Weighted clusters for the spin-1/2 J–Q model on a modulated ruby lattice, J = (1, 0.4, 0.5, 1), Q = 1

Spins 1/2 sit on an infinite ruby lattice with a periodic pattern of couplings. Its 2D cell has six sites (A1 to A3, B1 to B3), and B2(0,−1) is B2 shifted by (0,−1) cells. Each cell's twelve bonds form four symmetry classes:
class 1, J₁ = 1: A1–A2, A1–A3, A2–A3 (making triangles)
class 2, J₂ = 0.4: A1–B1, A2–B2(0,−1), A3–B3(−1,0) (making dimers)
class 3, J₃ = 0.5: B1–B2, B1–B3, B2–B3 (making triangles)
class 4, J₄ = 1: A1–B3(0,−1), A2–B1(−1,0), A3–B2 (making dimers)
H = Σ J Sᵢ·Sⱼ − Q Σ R counts each bond once, with Q = 1 and ħ = 1. Each cell has a term R on the rings A1–A2–B2(0,−1)–B3(0,−1), A1–A3–B2–B1 and A2–A3–B3(−1,0)–B1(−1,0). On a ring 1–2–3–4, R = Π₁₂Π₃₄ + Π₁₄Π₂₃, with the singlet projector Πᵢⱼ = 1/4 − Sᵢ·Sⱼ. Bound the ground-state energy per site, e.

Bounds are rounded outwards (lower ones down, upper ones up). Unless stated otherwise, gaps and percentages come from the printed numbers.

Let c₁, c₂, c₃, c₄ be the means of ⟨S·S⟩ over each class and r that of ⟨R⟩ over the rings. Then e = 0.5 c₁ + 0.2 c₂ + 0.25 c₃ + 0.5 c₄ − 0.5 r. One bond has S·S = −3/4, 1/4 at total spin 0, 1, with levels −0.75, 0.25 in classes 1 and 4; −0.3, 0.1 in class 2; −0.375, 0.125 in class 3. R lies between 0 and 3/2. Term by term, e ≥ −0.75 − (1/2) × 0.3 − (1/2) × 0.375 − (1/2) × 1.5 = −1.8375.

Any state bounds e from above. These repeat a unit along the given cell vectors, perhaps with commuting or disjoint gates on top, so that interval arithmetic can evaluate them on the infinite lattice.
optimized unit | repeated by | e ≤
18 unentangled spins | (1,1) (1,−2) | −0.4640
two 12-site clusters | (2,−2) (1,1) | −0.6560
one 12-site and one 6-site cluster joined by three 4-site gates | (1,1) (1,−2) | −0.7047

For Anderson's cluster bound, spread one cell's total couplings, 3 for c₁, 1.2 for c₂, 1.5 for c₃, 3 for c₄ and −3 for r, over the matching terms in a cluster, to make an operator W. Averaged over its symmetry copies, ⟨W⟩ = 6e in the ground state, so e ≥ λ/6 for its lowest eigenvalue λ. The weights can be tuned, and other terms added with weights that cancel over equivalent places, since neither changes that average. These are five of 46 clusters tried with tuned weights, each the best trade-off of bound and simplicity in its size range, except IV, picked as a weaker contrast:
I, a square with two of its six neighbours: A1, A3, B2, B1, A2, A2(1,0)
II, A1 with its four neighbours and three further sites: A1, A3, A2, B3(0,−1), B1, B2(0,−1), B2, B1(0,−1)
III, A1 with its four neighbours and six further sites: A1, A3, A2, B3(0,−1), B1, B2(0,−1), B2, B1(0,−1), B3(−1,0), B1(−1,0), A3(1,−1)
IV, a class-1 triangle with its six neighbours and three further sites: A1, A2, A3, B1, B2(0,−1), B3(−1,0), B2, B1(−1,0), B3(0,−1), B3, B1(0,−1), B2(−1,0)
V, A1 with its four neighbours and eight further sites: A1, A3, A2, B3(0,−1), B1, B2(0,−1), B2, B1(0,−1), B3, B3(−1,0), B1(−1,0), A3(1,−1), A2(1,0)

The table has certified lower bounds on e, with the number of free weights in brackets. The gap is from a row's best bound to the best trial state's energy, relative to 0.6422, that state's depth below the infinite-temperature energy −0.0625.
cluster | sites | bonds by class | equal weights | tuned weights | added pair terms | added four-site terms | gap | seconds
I | 6 | 3+1+1+2 | −1.2066 | −0.9872 (3) | none free | none free | 44% | 0.1
II | 8 | 3+2+4+2 | −1.0577 | −0.8995 (8) | −0.8906 (12) | −0.8879 (27) | 29% | 0.3
III | 11 | 3+4+5+3 | −0.9050 | −0.8562 (13) | −0.8496 (31) | not run | 23% | 1
IV | 12 | 3+3+9+3 | −0.8885 | −0.8723 (2) | none free | none free | 26% | 0.4
V | 13 | 3+4+7+4 | −0.8844 | −0.8333 (16) | −0.8265 (48) | not run | 19% | 7
On V, tuned weights close 28% of the gap from −0.8844 and added pair terms 3.8%. The 11 sites of III beat the 12 of IV by 0.0227.

Number the sites of III from 1 to 11. Each row's terms share its weight evenly.
for | terms | equal weight | mean in a ground state of that W | tuned weight
c₁ | 1–2 | 1 | −0.223 | 1.17
c₁ | 1–3 | 1 | −0.065 | 0.88
c₁ | 2–3 | 1 | −0.248 | 0.95
c₂ | 1–5 | 0.3 | −0.302 | 0.04
c₂ | 2–9 | 0.3 | −0.349 | 0.24
c₂ | 3–6 | 0.3 | −0.397 | −0.39
c₂ | 4–11 | 0.3 | −0.274 | 1.31
c₃ | 4–6 | 0.3 | −0.053 | 0.67
c₃ | 4–8 | 0.3 | −0.141 | 1.26
c₃ | 5–7 | 0.3 | −0.481 | −0.57
c₃ | 6–8 | 0.3 | −0.452 | 0.52
c₃ | 9–10 | 0.3 | −0.458 | −0.38
c₄ | 1–4 | 1 | −0.535 | 2.4
c₄ | 2–7 | 1 | −0.414 | 0.32
c₄ | 3–10 | 1 | −0.449 | 0.28
r | 1–2–7–5 | −1 | 0.891 | −1.14
r | 1–3–6–4 | −1 | 0.759 | −1.12
r | 3–2–9–10 | −1 | 0.973 | −0.74
Equal weights let c₃ be −0.481 on 5–7 but −0.053 on the equivalent 4–6. Tuning gives these two terms the weights −0.57 and 0.67, and both means become −0.185 in a mixture of the tuned W's lowest states. For total Sᶻ = 1/2, 3/2, 5/2, 7/2, 9/2, W's lowest levels are −5.1384, −5.1384, −4.7974, −3.8545, −1.8262, and no other sector goes below the least of them. With these rounded weights, interval Cholesky factorization proves W ≥ −5.1385, so e ≥ −0.8565. The table's −0.8562 comes from a separate certificate, with the weights tuned to seven decimals.

That optimum still tells apart operators that the lattice makes equivalent. Added terms equalize the sets (a), (b) and (c) in turn, each the best of up to four tried, using six of the 18 further free weights.
set | added terms | mean just before its turn | weight
(a) | S·S on 1–7 | 0.106 | −0.104
(a) | S·S on 2–10 | 0.114 | 0.109
(a) | S·S on 3–4 | 0.109 | −0.482
(a) | S·S on 8–11 | 0.158 | 0.477
(b) | S·S on 3–8 | 0.042 | −0.368
(b) | S·S on 6–11 | 0.128 | 0.368
(c) | S·S on 4–9 | −0.070 | 0.176
(c) | S·S on 5–10 | −0.138 | −0.122
(c) | S·S on 6–7 | −0.117 | −0.054
The 18 earlier weights are now 1.016, 0.99, 0.994, 0.001, 0.133, −0.418, 1.484, 0.694, 1.545, −0.663, 0.26, −0.336, 2.501, 0.137, 0.362, −1.189, −1.066, −0.745. With this rounding, W ≥ −5.1056, so e ≥ −0.8510, a gain of 0.0055. With unrounded weights, the three steps bring 18%, 65% and 17% of the gain. The table's −0.8496 comes from a separate certificate, with all 31 free weights tuned to seven decimals.

The best lower bound is the table's entry for V with added pair terms, whose certificate isn't printed. So −0.8265 ≤ e ≤ −0.7047, which is 0.2407 to 0.3625 below the unentangled state's −0.4640. Diagonalizing 18 sites with periods (1,1) (1,−2) gives an uncertified −0.8094.
uncertified mean | optimum of cluster V | best trial state | difference × coefficient in e
c₁ | −0.1830 | −0.1875 | −0.0023
c₂ | −0.3281 | −0.2018 | 0.0253
c₃ | −0.1777 | −0.1656 | 0.0030
c₄ | −0.4608 | −0.4523 | 0.0043
r | 0.7889 | 0.6062 | 0.0914
The last column adds up to 0.1217, which differs from cluster V's gap of 0.1218 owing to rounding.

Retuning cluster V, without added terms, at other values of Q gives these bounds, beside some of its uncertified means:
Q | e ≥ | r
0.25 | −0.5448 | 0.72
0.5 | −0.6380 | 0.76
0.75 | −0.7348 | 0.78
1.25 | −0.9329 | 0.80
1.5 | −1.0331 | 0.80
2 | −1.2347 | 0.81
Used as a trial state at another Q, the original ground state has energy e + (−0.5 r)(Q − 1), which can't be below that row's bound. Since e ≤ −0.7047, Q = 2 gives r ≤ (−1.2347 + 0.7047)/(−0.5) ≤ 1.060 and Q = 0.25 gives r ≥ (−0.5448 + 0.7047)/0.375 ≥ 0.426.